Spectral gap of a quantum graph with twelve vertices and 20 wires

The wires are AB, CF, EG, FH of length 1; AE, AL, BD, BL, GL, HI, HJ, JK of length 2; BC, CD, DE, EI, FG, IJ, IK, KL of length 4. The Hamiltonian is −d²/dx², with ψ continuous and outgoing slopes that add up to zero at each vertex, so λ₁ = 0. Bound the gap λ₂. Then enclose the next levels.

Bounds are rounded outwards (lower ones down, upper ones up). Percentages and ratios come from the printed bounds.

No single cut disconnects the graph, so rearrangement compares it with a ring of the same length 52: λ₂ ≥ π²/676 ≥ 0.0146.

From above, take ψ linear on each wire, with A = −6, B = −7, C = −3, D = −8, E = −4, F = 1, G = −4, H = 6, I = 9, J = 10, K = 9, L = −4.

wire | ℓ | ∫ψ′² | ∫ψ | ∫ψ²
AB | 1 | 1 | −13/2 | 127/3
AE | 2 | 2 | −10 | 152/3
AL | 2 | 2 | −10 | 152/3
BC | 4 | 4 | −20 | 316/3
BD | 2 | 1/2 | −15 | 338/3
BL | 2 | 9/2 | −11 | 62
CD | 4 | 25/4 | −22 | 388/3
CF | 1 | 16 | −1 | 7/3
DE | 4 | 4 | −24 | 448/3
EG | 1 | 0 | −4 | 16
EI | 4 | 169/4 | 10 | 244/3
FG | 4 | 25/4 | −6 | 52/3
FH | 1 | 25 | 7/2 | 43/3
GL | 2 | 0 | −8 | 32
HI | 2 | 9/2 | 15 | 114
HJ | 2 | 8 | 16 | 392/3
IJ | 4 | 1/4 | 38 | 1084/3
IK | 4 | 0 | 36 | 324
JK | 2 | 1/2 | 19 | 542/3
KL | 4 | 169/4 | 10 | 244/3
all | 52 | 677/4 | 10 | 6173/3

With its mean removed, λ₂ ≤ (677/4)/(6173/3 − 10²/52) = 26403/320696 ≤ 0.08234.

On all such functions, ∫ψ′² − 0.081∫ψ² has the diagonal (1.865, 2.007, 1.257, 0.73, 1.703, 2.088, 1.561, 1.865, 0.872, 1.034, 0.73, 1.48) and the off-diagonals −1.0135 for ℓ = 1, −0.527 for ℓ = 2 and −0.304 for ℓ = 4. Of its pivots 1.87, 1.46, 1.19, 0.396, 1.03, 0.734, −0.157, 6.89, 1.32, 0.977, 0.337, 0.113, one is negative, so these functions' gap exceeds 0.081. The rest of a general ψ vanishes at the vertices, adds its energy without a cross term, and costs at least π²/16. By Cauchy–Schwarz, 1/λ₂ ≤ 1/0.081 + 16/π², so λ₂ ≥ 0.07159. Dividing the wires into equal elements, the same two arguments give:

length | nodes | lower | upper | width/upper | time
1 | 44 | 0.07632 | 0.07692 | 0.78% | 2 ms
1/2 | 96 | 0.07640 | 0.07656 | 0.21% | 7 ms
1/4 | 200 | 0.076422 | 0.076460 | 0.050% | 40 ms
1/8 | 408 | 0.0764276 | 0.0764370 | 0.012% | 0.1 s

On a wire of length ℓ, a solution of energy k² is fixed by its end values, which allows an exact count. The number of levels below k² is Σ⌊kℓ/π⌋ plus the number of negative Gaussian pivots of the vertex matrix with diagonal Σ cot kℓ and off-diagonals −1/sin kℓ.

Here every kℓ is below π, so only the pivots count.

k | pivots, A to L | count
0.27645 | 6.77, 5.28, 4.29, 1.40, 3.64, 2.47, −1.15, 16.0, 4.45, 3.40, 1.07, 0.0024 | 1
0.27646 | 6.77, 5.28, 4.29, 1.40, 3.64, 2.47, −1.15, 16.0, 4.45, 3.40, 1.07, −0.00040 | 2

The count alone gives 0.0764246 ≤ λ₂ ≤ 0.0764302, and its lower bound is 5.2 times the first one. The elements' best lower bound is sharper, so in all 0.0764276 ≤ λ₂ ≤ 0.0764302.

The same count encloses the next levels, here beside Friedlander's lower bound (nπ/104)² and the levels ((n − 1)π/52)² of an interval, which are no bound in general.

n | Friedlander | interval | lower | upper
3 | 0.00821 | 0.0146 | 0.1717 | 0.1718
4 | 0.0146 | 0.0329 | 0.2211 | 0.2212
5 | 0.0228 | 0.0584 | 0.2549 | 0.2550
6 | 0.0328 | 0.0913 | 0.3436 | 0.3437
7 | 0.0447 | 0.131 | 0.3910 | 0.3911
8 | 0.0584 | 0.179 | 0.5321 | 0.5322
9 | 0.0739 | 0.234 | 0.5602 | 0.5603
10 | 0.0912 | 0.296 | 0.6601 | 0.6602
11 | 0.110 | 0.365 | 0.7060 | 0.7061
12 | 0.131 | 0.442 | 0.7863 | 0.7864